When do the charges 1 and −3 bind the state (1,0,0)?

An electron in ℝ³ has H = −½Δ − 1/r_A + 3/r_B in atomic units, with A and B fixed R apart. In ξ = (r_A+r_B)/R and η = (r_B−r_A)/R, that state has axial angular momentum m = 0, one node in ξ and no node in η. We enclose the critical distance R* beyond which its energy E is negative.

Bounds are rounded outwards (lower ones down, upper ones up). Gaps and percentages come from the printed bounds, and the last table's shares are rounded down.

Far apart it is A's n = 2 parabolic state with n₁ = 1 and n₂ = 0, and E ≈ −1/8 + 3/R − 9/R², whose first two terms cancel at R = 24. By scaling, a level once bound stays so as R grows. At zero energy, 2r_Ar_B·H splits into X = −∂(ξ²−1)∂ + 2Rξ and Y = −∂(1−η²)∂ − 4Rη. The state is bound exactly when X's second eigenvalue α and Y's lowest β have α + β < 0.
Put κ² = 4R and x = κ(ξ−1). Expand in Laguerre functions, f = e^(−x/2) Σ cₖLₖ(x). X is the diagonal κ(2k+1) + κ²/2 + ¼, plus D†D with D = x d/dx + ½. D†D is a sum of squares, Σ ¼[k·cₖ₋₁ − (k+1)cₖ₊₁]². On series Σ (2l+1)uₗPₗ(η) of Legendre polynomials, Y has the form Σ [(2l+1)(l²+l−4R)uₗ² + 4R(l+1)(uₗ−uₗ₊₁)²]. Dropping squares lowers every eigenvalue, setting coefficients to zero raises it, and the negative pivots of Gaussian elimination count a form's negative eigenvalues. Forms are shown rounded, but their pivots come from the exact ones.

Take κ = 9, so R = 20.25, and drop the squares that reach k ≥ 4 or l ≥ 8. X − 68.9 leaves a tail ≥ 52.8 and
−19.15c₀² − 1.15c₁² + 16.85c₂² + 34.85c₃² + 0.25c₁² + 0.25(c₀ − 2c₂)² + 0.25(2c₁ − 3c₃)²,
with the pivots −18.9 (c₀), 0.100 (c₁), 17.9 (c₂), 14.6 (c₃), so α ≥ 68.9. Y + 68.9 leaves a tail ≥ 59.9 and this matrix:
l | diagonal | to l+1 | pivot
0 | 68.9 | −81 | 68.9
1 | 212.7 | −162 | 117
2 | 374.5 | −243 | 151
3 | 566.3 | −324 | 176
4 | 800.1 | −405 | 202
5 | 1088 | −486 | 276
6 | 1442 | −567 | 585
7 | 1226 | – | 676
With no negative pivot, β ≥ −68.9, so R* ≥ 20.25.

Take κ = 9.2, so R = 21.16, and zero the coefficients with k ≥ 4 or l ≥ 8. X − 72 leaves the form
−20.23c₀² − 1.83c₁² + 16.57c₂² + 34.97c₃² + 0.25c₁² + 0.25(c₀ − 2c₂)² + 0.25(2c₁ − 3c₃)² + 0.25(3c₂)² + 0.25(4c₃)²,
with the pivots −20.0 (c₀), −0.580 (c₁), 19.8 (c₂), 45.1 (c₃), so α < 72. Y + 72 leaves this matrix:
l | diagonal | to l+1 | pivot
0 | 72 | −84.64 | 72.0
1 | 222 | −169.3 | 123
2 | 390 | −253.9 | 156
3 | 588 | −338.6 | 175
4 | 828 | −423.2 | 173
5 | 1122 | −507.8 | 84.6
6 | 1482 | −592.5 | −1566
7 | 1920 | – | 2144
With one negative pivot, β < −72, so R* < 21.16.

With R tuned, longer cuts close in on R*:
Laguerre terms | Legendre terms | R* ≥ | R* < | gap/R* | time
3 | 2 | 10 | 393 | 1876% | 5 ms
3 | 4 | 15.4 | 24.1 | 43% | 5 ms
3 | 6 | 18.9 | 20.7 | 8.8% | 5 ms
4 | 8 | 20.394 | 20.419 | 0.12% | 6 ms
6 | 10 | 20.41411 | 20.41429 | 0.00088% | 8 ms
9 | 12 | 20.4142579 | 20.4142588 | 4.4×10⁻⁶% | 10 ms
The estimate 24 was 18% too large.

Past 20.4, separation at E < 0 encloses the energy:
R | E | share of −1/8, at least | large-R series
22 | [−0.0109, −0.00744] | 5.9% | −0.00723
27 | [−0.0263, −0.0262] | 20% | −0.0262
33 | [−0.0423, −0.0422] | 33% | −0.0424
41 | [−0.0572, −0.0571] | 45% | −0.0572
61 | [−0.0783, −0.0782] | 62% | −0.0782
100 | [−0.0959, −0.0958] | 76% | −0.0959